Casimir bounds for Mn₁₅ as a triangulated polyhedron with 15 vertices

All 15 sites are Mn³⁺ (s = 2). H = Σ J Sᵢ·Sⱼ over 39 bonds (model values, cm⁻¹):
J = 6 on the path 1–2–…–15, 1–3, 1–9, 1–10, 2–4, 2–10, 3–7, 3–8, 3–9, 4–7, 4–10, 4–11, 5–7, 5–11, 6–11, 6–12, 7–12, 8–12, 8–14, 8–15, 9–13, 9–14, 10–13, 11–13, 12–15, 13–15
Bound E₀, the lowest of its 3.1×10¹⁰ energies, by splitting H into solvable pieces.

Bounds are rounded outwards (lower ones down, upper ones up). Gaps, the slack and its shares come from the printed numbers.

If H is a sum of pieces, E₀ is at least the sum of their lowest eigenvalues. S(A) sums the spins on the sites A, so S(A)² = Σ s(s+1) + 2Σ Sᵢ·Sⱼ. Two such spins of sizes a and b, coupled to c (written a ⊗ b → c), have S(A)·S(B) = [c(c+1) − a(a+1) − b(b+1)]/2. Images are under the 12 symmetries generated by (1 2)(4 9)(5 14)(6 15)(7 8)(11 13), (1 6)(2 5)(3 7)(9 12)(10 11)(14 15) and (3 10)(7 11)(8 13).

Minimizing each bond, E₀ ≥ −39×6×2×(2 + 1) = −1404. That would need S₃·S(1,2,4,7,8,9) = −6×6 = −36, below its minimum −26.

A star is a site with some of its neighbours. A linear program shares the couplings among stars:
  3 S₃·S(1,2,4,7,8,9) ≥ −3×2×(12 + 1) = −78 [6 images]
  3 S₄·S(2,3,5,7,10,11) ≥ −3×2×(12 + 1) = −78; likewise S₉·S(1,3,8,10,13,14) and S₁₂·S(6,7,8,11,13,15)
  3 S₁·S(2,3,9,10) ≥ −3×2×(8 + 1) = −54 [6 images]
Pairs in several pieces get their full J: 2×3 = 6 on 1–2, 1–3, 1–9, 3–4, 3–7 (and pairs equivalent by symmetry). So E₀ ≥ −6×78 − 3×78 − 6×54 = −1026. No weights do better: ⟨Sᵢ·Sⱼ⟩ = −6 on 1–2; −4 on 1–3, 1–9; −4.5 on 3–4, 3–7 (and images) obeys all such inequalities at this energy. But it makes S(1,2,3)² = 18 + 2×(−6 − 2×4) = −10, below its minimum 0.

Adding triangles:
  1.5 S(1,2,3)² ≥ 0; likewise S(1,2,10)², S(5,6,7)², S(5,6,11)², S(8,14,15)² and S(13,14,15)²
  1.5 S(1,3,9)² ≥ 0 [12 images]
  1.5 S(3,4,7)² ≥ 0; likewise S(3,8,9)², S(4,10,11)², S(7,8,12)², S(9,10,13)² and S(11,12,13)²
  1.5 S(3,7,8)² ≥ 0; likewise S(10,11,13)²
Pairs in several pieces get their full J: 2×3 = 6 on 1–2, 1–3, 1–9, 3–4, 3–7 (and pairs equivalent by symmetry). Subtract the squares' s(s+1) terms, 117×6 = 702. So E₀ ≥ −702. Bicliques such as S(3,10)·S(1,2,4,9) gain nothing.

S(A)², S(B)² and S(A)·S(B) commute, so mixed pieces are solvable too, bonded or not:
  3 S₄·S(2,3,5,7,10,11) + (1/2) S(2,3,5,7,10,11)² is least at 2 ⊗ 6 → 4: 3×(−14) + (1/2)×42 = −21 [3 images]
  −(1/8) S(1,3,7)·S(10,11,13) + (1/16) S(1,3,7)² + (13/144) S(10,11,13)² is least at 0 ⊗ 0 → 0: −(1/8)×0 + (1/16)×0 + (13/144)×0 = 0 [12 images]
  3 S₁·S(2,3,9,10) + (3/4) S(2,3,9,10)² is least at 2 ⊗ 4 → 2: 3×(−10) + (3/4)×20 = −15 [6 images]
  −(1/2) S₁·S(8,9,13,14) + (1/4) S(8,9,13,14)² is least at 2 ⊗ 2 → 4: −(1/2)×4 + (1/4)×6 = −1/2 [6 images]
  S(3,7)·S(4,8) + (5/6) S(3,7)² is least at 3 ⊗ 4 → 1: (−15) + (5/6)×12 = −5 [6 images]
  −(3/2) S₁·S₄ ≥ −(3/2)×2×2 = −6; likewise S₂·S₉, S₄·S₆, S₅·S₁₂, S₉·S₁₅ and S₁₂·S₁₄
  −(3/8) S₁·S₈ ≥ −(3/8)×2×2 = −3/2 [12 images]
  −5 S₃·S₁₀ ≥ −5×2×2 = −20; likewise S₇·S₁₁ and S₈·S₁₃
Pairs in several pieces get their full J: 2×3 = 6 on 1–2; 3 + 3/2 + 1 + 1/2 + 1/8 − 1/8 = 6 on 1–3; 3/2 − 3/2 = 0 on 1–4; 1/8 − 1/8 = 0 on 1–7; 1 − 1/8 − 3/8 − 1/2 = 0 on 1–8; 2×3 + 1/2 − 1/2 = 6 on 1–9; 1 − 2×1/2 = 0 on 1–14; 3 + 3/2 + 1 + 1/2 = 6 on 3–4; 5/3 + 3×1 + 6×13/72 + 2×1/8 = 6 on 3–7; 2×3/2 + 2×1 + 2×1/2 − 8×1/8 − 5 = 0 on 3–10; 1 − 8×1/8 = 0 on 3–11 (and pairs equivalent by symmetry). Subtract the squares' s(s+1) terms, (97/2)×6 = 291. So E₀ ≥ −3×21 − 6×15 − 6×1/2 − 6×5 − 6×6 − 12×3/2 − 3×20 − 291 = −591.

Any state's mean energy bounds E₀ from above. A collinear state with 2, 4, 6, 8, 9, 13 down frustrates 13 bonds and gives −26×24 + 13×24 = −312. In a coupled state Sᵢ acts as gᵢS(A) (projection theorem), with g = 1 at first. Joining A to B adds the energy K times the product S(A)·S(B), where K = Σ J gᵢgⱼ over the bonds between them:
  Align S(1,4,6,8,13) to 10: g = 1/5.
  Align S(2,7,9,11,15) to 10: g = 1/5.
  Align S(3,5,10,12,14) to 10: g = 1/5.
  S(1,4,6,8,13) with S(3,5,10,12,14), 10 ⊗ 10 → 10: product (110 − 110 − 110)/2 = −55, K = 13×6×(1/5)×(1/5) = 3.12, energy −171.6; g scales by 1/2 and 1/2.
  S(1,3,4,5,6,8,10,12,13,14) with S(2,7,9,11,15), 10 ⊗ 10 → 0: product (0 − 110 − 110)/2 = −110, K = 26×6×(1/10)×(1/5) = 3.12, energy −343.2.
So E₀ ≤ −171.6 − 343.2 = −514.8, with S = 0.

method | certified E₀ | relative gap to −538.28
39 bonds | ≥ −1404.00 | 161%
+ 579 stars | ≥ −1026.00 | 91%
+ 26 triangles | ≥ −702.00 | 30%
+ 69 bicliques | ≥ −702.00 | 30%
54 pieces as above | ≥ −591.00 | 9.8%
best mixed pieces found on pairs, ≤ 6 connected sites, stars or bicliques (0.5 s) | ≥ −579.30 | 7.6%
SDP, ⟨O†O⟩ ≥ 0 for O linear in the spins (16 moments, <0.1 s) | ≥ −702.01 | 30%
SDP, O quadratic (590 moments, 1 s) | ≥ −546.67 | 1.6%
collinear | ≤ −312.00 | 42%
coupled | ≤ −514.80 | 4.4%
matrix-product state (80 multiplets kept, S = 0, 7 s) | ≤ −538.28 | 0

Uncertified ⟨Sᵢ·Sⱼ⟩, averaged over images, in the matrix-product state (coupled state in brackets): −2.59 (−2.20) on 1–2, −2.33 (−2.20) on 1–3, −2.36 (−2.20) on 1–9, −2.23 (−2.20) on 3–4, −2.18 (−2.20) on 3–7. The last split's slack, −538.28 + 591 = 52.72, divides among its pieces by how far their means in that state (from unrounded correlations) exceed their minima:
piece | mean | minimum | share with images
S(3,7)·S(4,8) + (5/6) S(3,7)² | −2.46 | −5 | 29%
3 S₁·S(2,3,9,10) + 0.75 S(2,3,9,10)² | −12.94 | −15 | 23%
−0.125 S(1,3,7)·S(10,11,13) + 0.0625 S(1,3,7)² + (13/144) S(10,11,13)² | 0.80 | 0 | 18%
−0.5 S₁·S(8,9,13,14) + 0.25 S(8,9,13,14)² | 0.6 | −0.5 | 13%
3 S₄·S(2,3,5,7,10,11) + 0.5 S(2,3,5,7,10,11)² | −19.7 | −21 | 7%
−1.5 S₁·S₄ | −5.69 | −6 | 4%
−0.375 S₁·S₈ | −1.37 | −1.5 | 3%
−5 S₃·S₁₀ | −19.50 | −20 | 3%